A spin-4 Bose gas with collision energies 3, 2, 5, 0, 6: bounds for all particle numbers

N bosons of spin f = 4 share one spatial mode, so each has 9 states. With n_F the number of pairs of total spin F = 0, 2, 4, 6, 8,
H = 3 n₀ + 2 n₂ + 5 n₄ + 6 n₈.
Bound the ground-state energy E_N for every N, and the energy per pair e = lim 2E_N/N².

Bounds are rounded outwards (lower ones down, upper ones up). Gaps and percentages come from the printed numbers.

The energy per pair is linear in the fractions x_F of pairs with each F, and any condensate bounds it from above. In one Zeeman state the x_F are squared Clebsch–Gordan coefficients, and the energies are about 6 for |4⟩, 3.2 for |3⟩, 4.158 for |2⟩, 3.682 for |1⟩ and 3.716 for |0⟩. The lowest has x = (0, 0, 0, 7/15, 8/15). Among all superpositions of two Zeeman states, the following have the two lowest interior minima. The state √p |3⟩ + √(1 − p) |−2⟩ has (16/5) p² + (2973/715) (1 − p)² + (5758/2145) p(1 − p), which is at most 2.462 at p = 0.602. The state √p |3⟩ + √(1 − p) |−1⟩ has at most (16/5) p² + 3.6817 (1 − p)² + (448/143) p(1 − p), which is at most 2.489 at p = 0.564. Varying all 9 amplitudes gives e ≤ 2.434, with x ≈ (0.0012, 0.2006, 0.1036, 0.4429, 0.2517).

For k = 1, …, 8, the rank-k multipole's square, N + 2 Σ R_k(F) n_F with the 6j symbol R_k(F) = 9{4 4 F; 4 4 k}, isn't negative. So G_k = Σ R_k(F) x_F ≥ −1/(N − 1), which tends to 0. Minimizing over the x_F under such conditions bounds e from below. Start from e ≥ 0 at x₆ = 1, and each time impose the violated one that gains most. Only the closest runners-up are named, and bounds come from the unrounded minima.
1. G₃ = (−770 x₀ − 167 x₂ + 365 x₄ − 119 x₆ + 196 x₈)/770 is −0.155 there. Imposing G₃ ≥ 0 gives e ≥ 1.229, at x₄ = 119/484 and x₆ = 365/484. In its place, G₂ (which was −0.51) would give 0.945.
2. G₂ = (1540 x₀ + 883 x₂ − 230 x₄ − 791 x₆ + 784 x₈)/1540 is −0.424 there. Imposing G₂ ≥ 0 gives e ≥ 2.171, at x₂ ≈ 0.378, x₄ ≈ 0.283 and x₆ ≈ 0.339. In its place, G₁ (which was −0.085) would give 1.440.
3. G₁ = (−20 x₀ − 17 x₂ − 10 x₄ + x₆ + 16 x₈)/20 is −0.446 there. Imposing G₁ ≥ 0 gives e ≥ 2.422, at x₂ ≈ 0.202, x₄ ≈ 0.103, x₆ ≈ 0.444 and x₈ ≈ 0.251. In its place, G₆ (which was −0.021) would give 2.219.
All 8 now hold. As Σ x_F = 1,
3 x₀ + 2 x₂ + 5 x₄ + 6 x₈ = 3118/1287 + (1342/195) G₃ + (316/117) G₂ + (1208/2145) G₁ + (761/143) x₀,
so for every N, (3118/1287) N(N − 1) − (13058/1287) N ≤ 2E_N ≤ 2.434 N(N − 1).

Unrounded, the best condensate has G₁ ≈ 0, G₂ ≈ 0.0014, G₃ ≈ 0, G₄ ≈ 0.13, G₅ ≈ 0.25, G₆ ≈ 0.030, G₇ ≈ 0.11, G₈ ≈ 0.12. With its energy rounded up to 2.434, the excess of 0.012 over 2.422 comes from the certificate's terms (multiplier times value in the unrounded state), led by (761/143)·0.00123 for x₀ (55%) and (316/117)·0.00142 for G₂ (32%). The other 13% is rounding.

Any q of the bosons have at least the q-particle ground energy, so that energy per pair also bounds e. It can be taken for the plain H, or after subtracting the best multiples of the G_k.
q | levels | e ≥, plain | e ≥, with G_k | gap | time
2 | 5 | 0.000 | 2.422 | 1.1% | <1 ms
3 | 13 | 0.890 | 2.422 | 1.1% | 70 ms
4 | 33 | 1.330 | 2.422 | 1.1% | 0.1 s
6 | 151 | 1.688 | 2.422 | 1.1% | 0.2 s
8 | 526 | 1.909 | 2.422 | 1.1% | 0.8 s
Gaps are shares of 32/9 − 2.434, the gain over the mean pair energy. So 2.422 ≤ e ≤ 2.434. With the energy capped at that upper bound, the linear program proves that the optimal condensate has x₀ ≤ 0.003 and a spin per boson, √(20 G₁), of at most 0.64.

At finite N, the bounds on E_N are:
N | ≥ (same certificate) | ≥ (linear program at this N) | ≤ (diagonalization) | ≤ (condensate)
6 | 5.9 | 8.8 | 25.4 | 36.6
8 | 27.2 | 27.3 | 53.5 | 68.2
9 | 41.5 | 41.5 | 69.4 | 87.7
12 | 99.0 | 99.0 | 137.5 | 160.7
16 | 209.5 | 209.5 | 260.8 | 292.1